Three lower bounds compared for a cosh-type well in four-dimensional hyperbolic space

(a) A particle in four-dimensional hyperbolic space of curvature −1 has H = −∇² + V with V = 2 cosh²r + 4 sech²r (ħ²/2m = 1), where r is the distance from a fixed point. E₀ is its lowest energy. Bound E₀ by a solvable potential, by a factorization and by Temple's inequality.
(b) As in (a), with V = 9 cosh²r + 4 sech²r.

Bounds are rounded outwards (lower ones down, upper ones up), and energy variances are rounded up. Gaps, percentages and ratios of misses come from the rounded numbers as printed.

(a) The ground state has no node, so work among radial states. Here ∇²ψ = ψ″ + 3ψ′ coth r, with weight sinh³r. Put y = sech²r ∈ (0, 1], so that y′ = −2y tanh r, tanh²r = 1 − y and V = 2/y + 4y.

The Pöschl–Teller potential V₀ = −12y has levels eₙ = 9/4 − (3/2 − 2n)² for n < 3/4, and a continuum from 9/4. Since
  y(V − V₀ − 56/5) = 2 − 56y/5 + 16y² = 16(y − 7/20)² + 1/25 ≥ 0
min–max gives E₀ ≥ 56/5.

For real W(r), integrating ‖ψ′ + Wψ‖² by parts gives H = A†A + U, with A = d/dr + W and U = V + div W − W², where div W = W′ + 3W coth r. As A†A ≥ 0, E₀ ≥ inf U, and a number lies under U if the difference can be written with no negative term. With W = (a + by + ky²) tanh r, U = 2/y + 3a − a² + (a² − 2ab + a + b + 4)y + (2ab − 2ak − b² + 3b − k)y² + (2ak + b² − 2bk + 5k)y³ + (2bk − k²)y⁴ + k²y⁵, and inf U is largest near a = 4.95, b = −6.73 and k = 4.12. For W = (5 − 27y/4 + 4y²) tanh r,
  div W = 15 − 7y/4 − 97y²/4 + 20y³ and W² = 25 − 185y/2 + 2449y²/16 − 2233y³/16 + 70y⁴ − 16y⁵
  U = 2/y − 10 + 379y/4 − 2837y²/16 + 2553y³/16 − 70y⁴ + 16y⁵
  y(U − 821/64) = 2 − 1461y/64 + 379y²/4 − 2837y³/16 + 2553y⁴/16 − 70y⁵ + 16y⁶ = (y − 1/4)²[(y − 3/4)²[16(y − 19/16)² + 23] + 16(y − 5/8)² + 9/128 + y/16] + 13/4096 ≥ 0
so E₀ ≥ 821/64 > 12.82.

Let E₁ be the next level in this sector. The Pöschl–Teller potential V₀ = −30y has levels eₙ = 9/4 − (7/2 − 2n)² for n < 7/4, and a continuum from 9/4. Since
  y(V − V₀ − 82/5) = 2 − 82y/5 + 34y² = 34(y − 41/170)² + 19/850 ≥ 0
min–max gives E₁ ≥ 82/5. If E₁ ≥ ρ, then (H − E₀)(H − ρ) ≥ 0, so a state of mean energy η < ρ and variance σ² gives Temple's bounds η − σ²/(ρ − η) ≤ E₀ ≤ η.

For ψ = (1 − y/2)φ with φ = (sech r)^(9/2), (H − 14)ψ = (2/y − 87/4 + 377y/8 − 211y²/8)φ. Averaging over the normalized φ², ⟨yⁿ⁺¹⟩/⟨yⁿ⟩ = (n + 3)/(n + 5), so ⟨1/y²⟩ = 6, ⟨1/y⟩ = 2, ⟨y⟩ = 3/5, ⟨y²⟩ = 2/5, ⟨y³⟩ = 2/7 and ⟨y⁴⟩ = 3/14. Then
  ‖ψ‖² = ⟨1 − y + y²/4⟩ = 1 − 3/5 + 1/10 = 1/2
  (ψ, (H − 14)ψ) = ⟨2/y − 91/4 + 58y − 799y²/16 + 211y³/16⟩ = 4 − 91/4 + 174/5 − 799/40 + 211/56 = −11/70
  ‖(H − 14)ψ‖² = ⟨4/y² − 87/y + 10585/16 − 34487y/16 + 215557y²/64 − 79547y³/32 + 44521y⁴/64⟩ = 24 − 174 + 10585/16 − 103461/80 + 215557/160 − 79547/112 + 133563/896 = 3903/896
so η = 14 + (−11/70)/(1/2) = 479/35 and σ² = (3903/896)/(1/2) − (11/35)² < 8.62. Thus E₀ ≥ 479/35 − 8.62/(82/5 − 479/35) = 69891/6650 > 10.50.

So 12.82 ≤ E₀ ≤ 13.69, a gap of 12% of the zero-point energy (7.55). Numerically (uncertified) E₀ ≈ 13.209. On the same scale the lower bounds 11.20, 12.82 and 10.50 miss it by 27%, 5.2% and 36%, and the upper by 6.4%. Here the factorization comes 2.009/0.389 ≈ 5.2 times closer than the solvable potential.

(b) Put y = sech²r ∈ (0, 1], so that y′ = −2y tanh r, tanh²r = 1 − y and V = 9/y + 4y.

The Pöschl–Teller potential V₀ = −20y has levels eₙ = 9/4 − (5/2 − 2n)² for n < 5/4, and a continuum from 9/4. Since
  y(V − V₀ − 88/3) = 9 − 88y/3 + 24y² = 24(y − 11/18)² + 1/27 ≥ 0
min–max gives E₀ ≥ −4 + 88/3 = 76/3.

With W = (a + by + ky²) tanh r, U = 9/y + 3a − a² + (a² − 2ab + a + b + 4)y + (2ab − 2ak − b² + 3b − k)y² + (2ak + b² − 2bk + 5k)y³ + (2bk − k²)y⁴ + k²y⁵, and inf U is largest near a = 8.25, b = −8.47 and k = 3.98. For W = (49/6 − 25y/3 + 4y²) tanh r,
  div W = 49/2 − y/6 − 29y² + 20y³ and W² = 2401/36 − 7301y/36 + 2438y²/9 − 1813y³/9 + 248y⁴/3 − 16y⁵
  U = 9/y − 1519/36 + 7439y/36 − 2699y²/9 + 1993y³/9 − 248y⁴/3 + 16y⁵
  y(U − 217/8) = 9 − 4991y/72 + 7439y²/36 − 2699y³/9 + 1993y⁴/9 − 248y⁵/3 + 16y⁶ = (y − 3/4)²[(y − 5/12)²[16(y − 17/12)² + 178/9] + 32(y − 131/288)² + 101/12960] + (361/540)(y − 21/38)² ≥ 0
so E₀ ≥ 217/8 > 27.12.

The Pöschl–Teller potential V₀ = −42y has levels eₙ = 9/4 − (9/2 − 2n)² for n < 9/4, and a continuum from 9/4. Since
  y(V − V₀ − 122/3) = 9 − 122y/3 + 46y² = 46(y − 61/138)² + 5/414 ≥ 0
min–max gives E₁ ≥ −4 + 122/3 = 110/3.

For ψ = φ = (sech r)^(11/2), (H + 55/4)ψ = (9/y + 159y/4)φ. Averaging over the normalized φ², ⟨yⁿ⁺¹⟩/⟨yⁿ⟩ = (n + 4)/(n + 6), so ⟨1/y²⟩ = 10/3, ⟨1/y⟩ = 5/3, ⟨y⟩ = 2/3 and ⟨y²⟩ = 10/21. Then
  (ψ, (H + 55/4)ψ) = ⟨9/y + 159y/4⟩ = 15 + 53/2 = 83/2
  ‖(H + 55/4)ψ‖² = ⟨81/y² + 1431/2 + 25281y²/16⟩ = 270 + 1431/2 + 42135/56 = 97323/56
so η = −55/4 + 83/2 = 111/4 and σ² = 97323/56 − (83/2)² = 877/56. Thus E₀ ≥ 111/4 − (877/56)/(110/3 − 111/4) = 77877/2996 > 25.99.

So 27.12 ≤ E₀ ≤ 27.75, a gap of 4.4% of the zero-point energy (14.3). Numerically (uncertified) E₀ ≈ 27.339. On the same scale the lower bounds 25.33, 27.12 and 25.99 miss it by 14%, 1.5% and 9.4%, and the upper by 2.9%. Here the factorization comes 1.349/0.219 ≈ 6.2 times closer than Temple's inequality.